²²Ne in the p1/2–s1/2–d5/2 shell model with pairing and quadrupole forces, spin 1

²²Ne is modelled as four protons and six neutrons outside an inert ¹²C core, in the finite basis of the orbits 0p1/2, 1s1/2 and 0d5/2 at ε = 0, 3.1 and 3.9 MeV. They interact only through isovector pairing of time-reversed states, with G = 0.6 MeV (so that a J = 0 pair in one orbit gains (j + ½)G), and the force −0.4 MeV·(r₁r₂/b²)² P₂(cos θ₁₂) between distinct nucleons, for oscillator orbitals of length b. Bound E, the lowest of the 617 levels with spin I = 1 and either parity.

Bounds are rounded outwards (lower ones down, upper ones up). Gaps come from the printed numbers.

Diagonal elements of the interaction V, in MeV:
p1/2–p1/2, J = 0, 1: −0.60, 0
p1/2–s1/2, J = 0, 1: 0, 0 (T = 0) and 0, 0 (T = 1)
p1/2–d5/2, J = 2, 3: 0, 0 (T = 0) and 0, 0 (T = 1)
s1/2–s1/2, J = 0, 1: −0.60, 0
s1/2–d5/2, J = 2, 3: 0.16, −0.80 (T = 0) and −0.16, 0.80 (T = 1)
d5/2–d5/2, J = 0…5: −2.92, −0.74, −0.11, 0.46, 0.56, −0.40
Between J = 0 pairs in p1/2, s1/2, d5/2, V ≈ [−0.60, −0.60, −1.04; −0.60, −0.60, −2.42; −1.04, −2.42, −2.92].

Average over all determinants of protons (p1/2)² (s1/2)², neutrons (p1/2)² (s1/2)² (d5/2)². Pair counts times means of the unrounded V, isospin 0 then 1, are 3·0 + 3·(−0.600) for p1/2–p1/2, 3·0 + 3·(−0.600) for s1/2–s1/2, 2·(−0.400) + 6·0.400 for s1/2–d5/2 and 1·0.104 for d5/2–d5/2, with a mean of 0 for the other 24 pairs. With Σε = 20.2, this centroid, taken without regard to spin, is 18.30.

H is the sum over 45 pairs of V + (ε₁ + ε₂)/9, whose lowest eigenvalues, with their (J, T), are at least −4.050 (0⁺, 1), −0.703 (3⁺, 0), −0.578 (1⁺, 0) and −0.186 (0⁺, 1). So E ≥ 45·(−4.050) ≥ −182.25. By Yang's bound one pair state holds at most 10·12/(2·20) = 3 pairs, so filling the multiplets gives E ≥ 9·(−4.050) + 21·(−0.703) + 9·(−0.578) + 6·(−0.186) ≥ −57.54.

Minimizing ⟨H⟩ over two-body density matrices that obey necessary conditions gives a lower bound. Coupled to good angular momentum, the matrix has 30 entries, with ⟨I²⟩ = 2 (which fixes the spin only on average) and ⟨T²⟩ ≥ 2. D, Q and G require ⟨O†O⟩ ≥ 0 for O = aa, a†a† and a†a, and T1 and T2 require ⟨O†O + OO†⟩ ≥ 0 for a†a†a† and a†a†a, in blocks labelled by the rank, parity and isospin of O. Where a row's optimum clearly violates a block not yet imposed, one is named. The last row gives up isospin averaging, to fix exactly Z = 4 valence protons.
conditions | blocks, largest size | E ≥ | gap | violated eigenvalue | time
D | 16, 3 | −107.30 | 2427% | G(1⁺, 0): −5.6 | 20 ms
DQ | 32, 3 | −102.14 | 2323% | G(0⁻, 0): −4.0 | 30 ms
DG | 36, 3 | 2.11 | 226% | Q(1⁺, 0): −0.049 | 40 ms
DQG | 52, 3 | 2.20 | 224% | T2(1/2⁺, 1/2): −0.17 | 50 ms
+T1 | 75, 8 | 3.97 | 188% | T2(3/2⁺, 1/2): −0.12 | 90 ms
+T2 | 102, 24 | 6.74 | 133% | – | 0.2 s
+sharp Z | 110, 48 | 7.45 | 118% | – | 0.9 s
From above, diagonalization in the better parity sector (2,580 states, 0.6 s) gives 13.33. So 7.45 ≤ E ≤ 13.33 MeV, with the lower bound from the +sharp Z row, whose own certificate isn't printed. Gaps to that upper bound are shares of 4.97 MeV, the trial state's gain below the centroid.

In the trial state, the DQG certificate's squares make up its gap of 11.13 MeV (G 91%, D 9%, Q under 1%). Of its 20 G blocks, these matter most. Listed, from unrounded values, are the lowest eigenvalue at the DQ optimum, the MeV lost if the block is dropped, its squares' value in the trial state, and the main transitions in its leading square.
block | eigenvalue | loss | value | transitions
(3⁺, 0) | −2.46 | 4.3 | 3.12 | 46% d5/2→s1/2, 33% s1/2→d5/2, 21% d5/2→d5/2
(1⁺, 0) | −4.00 | 3.0 | 1.05 | 42% s1/2→s1/2, 36% d5/2→d5/2, 22% p1/2→p1/2
(1⁺, 1) | −1.81 | 0.87 | 1.37 | 66% d5/2→d5/2, 34% s1/2→s1/2
(2⁺, 0) | −2.46 | 0.57 | 0.58 | 55% d5/2→s1/2, 45% s1/2→d5/2
(3⁻, 0) | −2.46 | 0.51 | 0.19 | 93% d5/2→p1/2, 7% p1/2→d5/2
(3⁺, 1) | −0.49 | 0.50 | 2.91 | 43% d5/2→s1/2, 29% s1/2→d5/2, 28% d5/2→d5/2
(1⁻, 0) | −4.00 | 0.42 | 0.04 | 96% s1/2→p1/2, 4% p1/2→s1/2
(2⁻, 0) | −2.46 | 0.41 | 0.13 | 93% d5/2→p1/2, 7% p1/2→d5/2

The orbits' occupations (uncertified), and the number of pairs in the fullest J = 0 isotriplet:
optimum | p1/2 | s1/2 | d5/2 | pairs
DQ | 2.00 | 2.00 | 6.00 | 29.70
DQG | 3.48 | 1.94 | 4.58 | 3.36
+T1 | 3.65 | 1.76 | 4.59 | 3.20
+T2 | 3.77 | 2.41 | 3.82 | 3.03
diagonalization | 3.93 | 1.82 | 4.24 | 2.96

The lowest level of each of these spins, with the same H, has these two lower bounds and upper bound:
I | DQG | +T2, proton number fixed exactly | E ≤
0 | 2.04 | 7.15 | 7.48
1 | 2.20 | 7.45 | 13.33
2 | 2.51 | 8.07 | 10.14
3 | 3.02 | 9.02 | 12.97
4 | 3.75 | 10.31 | 12.40
5 | 4.73 | 11.99 | 15.86
6 | 5.96 | 14.08 | 16.66
These figures can't order I = 1 against I = 0. Above the I = 0 level, I = 2 lies at 0.59 to 2.99, I = 4 lies at 2.83 to 5.25 and I = 3 lies at 1.54 to 5.82 MeV, and I = 5 and 6 lie above it too. A mixture of the I = 0 and 6 trial states has the same ⟨I²⟩ as I = 1 and an energy of at most 7.92, so no further positivity condition could lift that spin's bound above that energy.